He⁺ in a spherical cavity: hypervirial bounds

In atomic units, H = −½∇² − 2/r acts in the 3D continuum region r < 10, with ψ = 0 at r = 10. Use moments of the density to locate E, the second level with ℓ = 3, and its force on the wall at r = R = 10, meaning −∂E/∂R at fixed potential. Levels are counted within that sector.

Bounds, including intermediate ones, are rounded outwards (lower ones down, upper ones up). Gaps come from the printed numbers.

With r = 10x and e = 200E, u = r × (radial function) obeys −u″ + Qu = eu, where Q = 12/x² − 40/x. Let ∫u² dx = 1 and w = u′(1)². For g(0) = 0, the commutator with g∂ + ∂g gives ⟨Dg⟩ = g(1)w, where Dg = ½g‴ + 2(e − Q)g′ − Q′g. So
  g = x: w = 2e + 40⟨1/x⟩
  g = x²: w = 4e⟨x⟩ − 24⟨1/x⟩ + 120
  g = x³: w = 6e⟨x²⟩ − 45 + 200⟨x⟩
  g = x⁴: w = 8e⟨x³⟩ − 60⟨x⟩ + 280⟨x²⟩
  g = x⁵: w = 10e⟨x⁴⟩ − 66⟨x²⟩ + 360⟨x³⟩
  g = x⁶: w = 12e⟨x⁵⟩ − 60⟨x³⟩ + 440⟨x⁴⟩
  g = x⁷: w = 14e⟨x⁶⟩ − 39⟨x⁴⟩ + 520⟨x⁵⟩
  g = x⁸: w = 16e⟨x⁷⟩ + 600⟨x⁶⟩
If Dg > 0 inside and g(1) ≤ 0, the two sides have opposite signs, so no level has that e. Dg is linear in e, so checking two energies excludes all between. The windows below are placed knowing the levels, from local-energy bounds.

g = x − 20x² + 176x³ − 786x⁴ + 1806x⁵ − 2173x⁶ + 1305x⁷ − 309x⁸ has g(1) = 0 and
  x·Dg = e(2x − 80x² + 1056x³ − 6288x⁴ + 18060x⁵ − 26076x⁶ + 18270x⁷ − 4944x⁸) + 520 − 10320x + 82360x² − 339276x³ + 780540x⁴ − 1007015x⁵ + 678600x⁶ − 185400x⁷.
At e = −2 that is 520 − 10324x + 82520x² − 341388x³ + 793116x⁴ − 1043135x⁵ + 730752x⁶ − 221940x⁷ + 9888x⁸, which stays above 0.12 on 0 < x < 1, coming closest near x = 0.75.
At e = 2 that is 520 − 10316x + 82200x² − 337164x³ + 767964x⁴ − 970895x⁵ + 626448x⁶ − 148860x⁷ − 9888x⁸, which stays above 0.45 on 0 < x < 1, coming closest near x = 0.39.
This excludes −2 ≤ e ≤ 2.

g = 4x − 71x² + 557x³ − 2378x⁴ + 5862x⁵ − 8532x⁶ + 7228x⁷ − 3296x⁸ + 626x⁹ has g(1) = 0 and
  x·Dg = e(8x − 284x² + 3342x³ − 19024x⁴ + 58620x⁵ − 102384x⁶ + 101192x⁷ − 52736x⁸ + 11268x⁹) + 1864 − 33585x + 254080x² − 1052732x³ + 2622240x⁴ − 4035972x⁵ + 3758560x⁶ − 1940040x⁷ + 425680x⁸.
At e = 10 that is 1864 − 33505x + 251240x² − 1019312x³ + 2432000x⁴ − 3449772x⁵ + 2734720x⁶ − 928120x⁷ − 101680x⁸ + 112680x⁹, which stays above 1.4 on 0 < x < 1, coming closest near x = 0.73.
At e = 13 that is 1864 − 33481x + 250388x² − 1009286x³ + 2374928x⁴ − 3273912x⁵ + 2427568x⁶ − 624544x⁷ − 259888x⁸ + 146484x⁹, which stays above 0.31 on 0 < x < 1, coming closest near x = 0.75.
This excludes 10 ≤ e ≤ 13.

Local-energy bounds show that the second level is the only one between e = 13 and 66, with the next Δ ≈ 69.7 higher. For each degree of g, linear programs extend chains of excluded windows inwards from those two values until the steps become small, each aimed part of the way to the known level and checked exactly. On what is left, any g with g(1) = 1 puts w between the extremes of Dg.
degree | new windows | e ≥ | e ≤ | gap/Δ | w ≥ | w ≤ | seconds
4 | 0 | 13 | 66 | 0.76 | – | – | 0.05
6 | 0 | 13 | 66 | 0.76 | – | – | 0.07
8 | 0 | 13 | 66 | 0.76 | – | – | 0.09
10 | 3 | 23 | 66 | 0.62 | – | – | 0.2
12 | 14 | 28.5 | 34.4 | 0.085 | 138 | 151 | 0.7
14 | 14 | 30.3 | 31.4 | 0.016 | 141.9 | 144.2 | 0.8
16 | 17 | 30.66 | 30.79 | 0.0019 | 142.62 | 142.89 | 1
The best of these give 0.15330 ≤ E ≤ 0.15395, and the force w/(2R³) = w/2000 lies between 0.07131 and 0.07145.

The eigenfunction has e ≈ 30.8, ⟨1/x⟩ ≈ 2.033, ⟨x⟩ ≈ 0.5820 and ⟨x²⟩ ≈ 0.3870 (uncertified), so the first relation reads w ≈ 61.6 + 81.3 ≈ 143.